Boundary terms in a cluster bound for the spinless t–V model on a chain with four-rings, hexagons and five sites per cell at n = 2/5

Spinless fermions move on an infinite one-dimensional lattice with sites A, B, C, D and E in each cell. Each cell's bonds, with the far end's cell offset in brackets, are of four types:
  α: A–E
  β: B–D, C–D
  γ: B–E, E–C(1)
  δ: A–E(1), E–A(1)
Coordination numbers are 3 for A, 2 for B, C and D, and 5 for E.

  H = Σ_bonds [−t T_ij + V n_i n_j],

with T_ij = c†_i c_j + h.c. and n_i = c†_i c_i. Here t = 1 and V = 0.5. There are n = 2/5 fermions per site, or 2 per cell, and e is the ground-state energy per site.

Take the cluster A0 E0 A1 B1 C1 D1 E1 E2, with sites numbered 1 to 8 in that order. Sites are named by position, so B1 is site B of cell 1. Which equalities between the means of equivalent operators raise its lower bound on e most, starting from equal weights?

Bounds are rounded outwards (lower ones down, upper ones up). Gaps and percentages come from the printed numbers.

Averaging a ground state over the lattice's symmetries keeps its energy and gives equivalent terms equal means. The equivalent sites are B ~ C. So if a cluster operator h has the same total coefficient, for each type of term, as one cell of H − μ Σ n_i, then 5e − 2μ = ⟨h⟩, which is at least the lowest level λ of h over all sectors of particle number. Each bound has its own best μ, and a cluster's means refer to a mixture of the lowest states of h with the right density. The cluster has the bonds α 12 37, β 46 56, γ 25 47, δ 17 23 38. Equal weights give
  h = −0.5(T_12 + T_37) − (T_25 + T_46 + T_47 + T_56) − (2/3)(T_17 + T_23 + T_38) + 0.25(n_1 n_2 + n_3 n_7) + 0.5(n_2 n_5 + n_4 n_6 + n_4 n_7 + n_5 n_6) + (1/3)(n_1 n_7 + n_2 n_3 + n_3 n_8) − μ[0.5(n_1 + n_3) + (n_4 + n_5 + n_6) + (1/3)(n_2 + n_7 + n_8)],
and e ≥ −0.7316 at μ ≈ −0.40. The largest sector has 70 states. Some of the means that should agree are (uncertified)
  T_12 0.172, T_37 0.287;
  n_1 n_2 0.073, n_3 n_7 0.172;
  T_46 0.529, T_56 0.624;
  T_25 0.710, T_47 0.729;
  T_17 0.484, T_23 0.467, T_38 0.699;
  n_1 n_7 0.035, n_2 n_3 0.111, n_3 n_8 0.016;
  n_1 0.191, n_3 0.393;
  n_4 0.419, n_5 0.466;
  n_2 0.445, n_7 0.507, n_8 0.359.

Upper bounds come from trial states. Uncorrelated sites, filled at random, have energy 0.112. A Hartree–Fock state with about equal densities on equivalent sites gives e ≤ −0.6242. Matrix-product states of bond dimension 16 and 40 give e ≤ −0.6254 and −0.6267. A gap is the distance from a lower bound to −0.6267, relative to the energy 0.112 + 0.6267 = 0.7387 gained over the uncorrelated sites.

If operators F and G are equivalent in the lattice, a multiple of F − G may be added to h, and the best one forces ⟨F⟩ = ⟨G⟩. For the five types of operator whose means disagree most, among simple ones on up to three orbitals, imposing just the most violated relation gives
  T_78 − T_27, with mean 0.302: e ≥ −0.7264;
  T_38 − T_23, with mean 0.232: e ≥ −0.7292;
  n_3 − n_1, with mean 0.202: e ≥ −0.7264;
  T_14 − T_35, with mean 0.186: e ≥ −0.7282;
  n_3 T_25 − n_1 T_47, with mean 0.183: e ≥ −0.7252.
Each step below makes such trials and keeps the best, reoptimizing all coefficients. An arrow is a translation, and ~ another symmetry.
step | F | G | their sites | ⟨F⟩, ⟨G⟩ before | both after | lower bound | its rise as a share of the starting gap
1 | n_3 T_25 | n_1 T_47 | A1 E0 C1 ~ A0 B1 E1 | 0.270, 0.087 | 0.173 | −0.7252 | 6.1%
2 | T_78 | T_27 | E1 E2 → E0 E1 | 0.121, −0.149 | −0.042 | −0.7219 | 3.1%
3 | n_7 T_56 | n_2 T_46 | E1 C1 D1 ~ E0 B1 D1 | 0.389, 0.227 | 0.317 | −0.7173 | 4.4%
4 | n_7 | n_8 | E1 → E2 | 0.512, 0.301 | 0.486 | −0.7144 | 2.8%
5 | T_38 | T_23 | A1 E2 ~ E0 A1 | 0.660, 0.457 | 0.559 | −0.7107 | 3.5%
6 | T_34 | T_15 | A1 B1 ~ A0 C1 | −0.088, −0.222 | −0.130 | −0.7094 | 1.2%
7 | T_12 | T_37 | A0 E0 → A1 E1 | 0.267, 0.172 | 0.214 | −0.7081 | 1.2%
8 | T_17 | T_38 | A0 E1 → A1 E2 | 0.653, 0.547 | 0.563 | −0.7069 | 1.1%
9 | n_3 T_47 | n_1 T_25 | A1 B1 E1 ~ A0 E0 C1 | 0.222, 0.185 | 0.209 | −0.7061 | 0.8%
10 | n_7 T_36 | n_2 T_16 | E1 A1 D1 ~ E0 A0 D1 | −0.083, −0.111 | −0.095 | −0.7057 | 0.4%
11 | n_2 n_7 | n_7 n_8 | E0 E1 → E1 E2 | 0.218, 0.199 | 0.216 | −0.7055 | 0.2%
12 | n_3 n_6 | n_1 n_6 | A1 D1 ~ A0 D1 | 0.121, 0.106 | 0.116 | −0.7052 | 0.3%

Steps 1, 2, 3, 6, 9, 10, 11 and 12 bring in operators that h did not contain. Rounded to three decimals, the final certificate, at μ = −0.634, adds to h
  0.264(n_3 T_25 − n_1 T_47) + 0.183(T_78 − T_27) + 0.083(n_7 T_56 − n_2 T_46) + 0.17(n_7 − n_8) + 0.369(T_38 − T_23) + 0.165(T_34 − T_15) + 0.172(T_12 − T_37) + 0.245(T_17 − T_38) + 0.216(n_3 T_47 − n_1 T_25) + 0.115(n_7 T_36 − n_2 T_16) + 0.131(n_2 n_7 − n_7 n_8) + 0.175(n_3 n_6 − n_1 n_6).
With 0, 1, 2, … fermions the lowest levels are about 0.00, −1.59, −2.258, −2.258, −2.258, −1.73, 0.58, 3.18, 6.67. The proved minimum gives e ≥ [−2.2584 − 0.634 × 2]/5 ≥ −0.7053. A separate certificate, not shown, has less rounded coefficients, and its own minimum over all particle numbers gives −0.7052.

Optimizing the weights of H's terms imposes 14 relations and gives −0.7152. Whole families add to that:
family | more relations | lower bound | share of that gap closed
+ n_k T_ij | 56 | −0.7052 | 11%
+ T_ij | 6 | −0.7055 | 11%
+ n_k n_i n_j | 17 | −0.7144 | 0.9%
+ n_i n_j | 6 | −0.7148 | 0.5%
+ the families on up to two orbitals together | 12 | −0.7049 | 12%
+ the families on up to three orbitals together | 85 | −0.7046 | 12%
The single families' largest mismatches at the optimized weights are n_2 T_78 0.134 against n_8 T_27 −0.088; T_78 0.229 against T_27 −0.141; n_3 n_7 n_8 0.023 against n_1 n_2 n_7 0.016; n_2 n_7 0.239 against n_7 n_8 0.226.
The last row took 0.7 s from a warm start, and the twelve chosen relations reach 98% of its gain over their starting point.

The gap 0.0779 of the best bound splits among the terms of H by the difference of their uncertified means:
term | coefficient per site | mean in the bound | in the best trial state | part of the gap
T_ij on α bonds | −0.2 | 0.2433 | 0.3674 | −0.0248
n_i n_j on α bonds | 0.1 | 0.1219 | 0.0829 | −0.0039
T_ij on β bonds | −0.4 | 0.5724 | 0.6783 | −0.0424
n_i n_j on β bonds | 0.2 | 0.0705 | 0.0709 | 0.0001
T_ij on γ bonds | −0.4 | 0.6428 | 0.4659 | 0.0708
n_i n_j on γ bonds | 0.2 | 0.0774 | 0.1145 | 0.0074
T_ij on δ bonds | −0.4 | 0.5576 | 0.3916 | 0.0664
n_i n_j on δ bonds | 0.2 | 0.0573 | 0.0786 | 0.0043

Result: −0.7046 ≤ e ≤ −0.6267, a gap of 11%. The lower bound comes from adding the families on up to three orbitals together, by a separate certificate that is not shown.